Eight spin-½ electrons on Haldane's sphere at 2l = 5 with Coulomb repulsion, total spin 1

N = 8 spin-½ electrons share the 6 orbitals of one Landau level on a sphere, a finite shell with l = 5/2. That is the value 2l = (3/4) N − 1 of the singlet ν = 4/3 state. With n_m the number of pairs of angular momentum 2l − m (spin triplets for odd m, singlets otherwise), and Haldane's pseudopotentials V_m as coefficients,
H = 1.0451 n₀ + 0.5475 n₁ + 0.4322 n₂ + 0.3814 n₃ + 0.3559 n₄ + 0.345 n₅.
These are the rounded values for 1/r (in units of e²/εℓ) in the n = 0 Landau level, with r the chord in magnetic lengths ℓ and radius √(5/2). There is no neutralizing background. Bound the lowest energy E with total spin S = 1.

Bounds are rounded outwards (lower ones down, upper ones up), and the certificate's constant down. Gaps come from the printed numbers.

The 6 numbers n_m ≥ 0 sum to 28, of which S(S + 1)/2 + 3N(N − 2)/8 = 19 are triplets. Spread evenly over the pair states they give 15.775, the mean energy of all 105 states with S = S_z = 1. The best S = 1 vector in 16 occupation states (10 ms) gives E ≤ 15.088. Gaps to the upper bound are given as shares of the 0.687 gained below that mean.

Minimizing ⟨H⟩ over mean n_m, under conditions that every state obeys, bounds E from below. The rank-k density multipole has the square G_k = 8 + 2 Σ R_k(m) n_m ≥ 0, where the 6j symbol in R_k(m) = 6(−1)^m{5/2 5/2 5−m; 5/2 5/2 k} makes it a polynomial in x = (5 − m)(6 − m)/17.5 − 1: R₁ = x, R₂ = (105 x² + 6 x − 35)/64. The spin density gives G′_k = 24 + 2 (Σ_triplet − 3 Σ_singlet) R_k n_m ≥ 0. The four holes form h_m = n_m − (1/3) w_m ≥ 0 pairs in a channel of w_m states, so n₀ ≥ 11/3, n₁ ≥ 9, n₂ ≥ 7/3 and so on.
With G₁ alone, the minimum 13.485 has n₁ = 99/7, n₂ = 9 and n₃ = 34/7, where R₁ ≈ 0.143, −0.314, −0.657 and G₁ = 0.
With G₁ and G₂ alone, the minimum 14.115 has n₀ ≈ 0.720, n₁ = 19, n₂ = 5/27 and n₄ = 170/21, where R₂ ≈ 0.357, −0.500, −0.414, 0.657 and G₁ = G₂ = 0.
With G₁, …, G₃ alone, the minimum 14.635 has n₀ ≈ 2.47, n₁ = 289/21, n₂ = 71/27, n₃ = 110/21 and n₄ = 82/21, where R₃ ≈ 0.119, −0.452, 0.376, 0.414, −0.314 and G₁ = G₂ = G₃ = 0.
With G₁, …, G₄ alone, the minimum 14.638 has n₀ ≈ 2.48, n₁ = 575/42, n₂ = 149/54, n₃ ≈ 5.20, n₄ = 79/21 and n₅ = 1/9, where R₄ ≈ 0.024, −0.167, 0.452, −0.500, −0.143, 1.000 and G₁ = G₂ = G₃ = G₄ = 0.
Each row gives the bound, and the multipole that its minimum violates most (relative to its constant term), both from unrounded n_m.
conditions | E ≥ | gap | worst multipole | time
G_k, k ≤ 1 | 13.485 | 233% | G₂ = −13 | <1 ms
G_k, k ≤ 2 | 14.115 | 142% | G₃ = −14 | <1 ms
G_k, k ≤ 3 | 14.635 | 66% | G′₂ = −2.9 | <1 ms
G_k, k ≤ 4 | 14.638 | 66% | G′₂ = −1.7 | <1 ms
all G_k, G′_k | 14.643 | 65% | all ≥ 0 | 1 ms
+ holes | 15.026 | 9.0% | all ≥ 0 | 2 ms
Onsager's choice, subtracting the potential's own multipole expansion, gives 14.630 (gap 67%).

A rounded certificate for the full linear program subtracts
0.1038 G₁ + 0.3993 h₀ + 0.0423 h₄ + 0.0348 h₅ + 0.0204 (triplets − 19)
from H, leaving the constant 1.09840 and pair energies ≥ 0.49740. So E ≥ 28·0.49740 + 1.09840 ≥ 15.025. The best trial state's excess of 0.063 over that sits, by unrounded values, in G₁ (38%), h₄ (31%), h₅ (25%) and h₀ (4%), with the other 2% in smaller terms. The unrounded certificate, which isn't printed, proves the stronger 15.026.

For cubic O, O†O + OO† has no three-body part, so it constrains the n_m too. Its positivity for O = a†a†a† (T1: 10 blocks up to 2×2, 20 ms) leaves the bound as it is. Adding O = a†a†a (T2: 15 blocks up to 6×6, 40 ms) gives 15.034 (gap 7.9%). In all, 15.034 ≤ E ≤ 15.088, with the lower bound from the run with T2, whose own certificate isn't printed.

The mean n_m at each optimum, and the structure factor from all the unrounded n_m (uncertified):
m | x | spread evenly | linear program | + T1, T2 | best trial
0 | 0.71 | 4.71 | 3.67 | 3.67 | 3.67
1 | 0.14 | 11.40 | 10.57 | 10.69 | 11.22
2 | −0.31 | 3.00 | 4.33 | 4.21 | 3.87
3 | −0.66 | 6.33 | 7.43 | 7.24 | 6.34
4 | −0.89 | 1.29 | 1.00 | 1.13 | 1.46
5 | −1.00 | 1.27 | 1.00 | 1.07 | 1.44
G_k/8 for k = 1, …, 5, linear program: 0, 0.16, 0.76, 0.36, 0.33.
+ T1, T2: 0.00, 0.19, 0.69, 0.37, 0.35.
Best trial: 0.03, 0.28, 0.39, 0.51, 0.39.

The same conditions, spin by spin:
S | E ≥ | E ≤
0 | 15.024 | 15.032
1 | 15.034 | 15.088
2 | 15.078 | 15.115
So the ground state has S = 0. A Zeeman term −B S_z forces S = 2 when B > 0.081, and can't when 0 ≤ B < 0.023.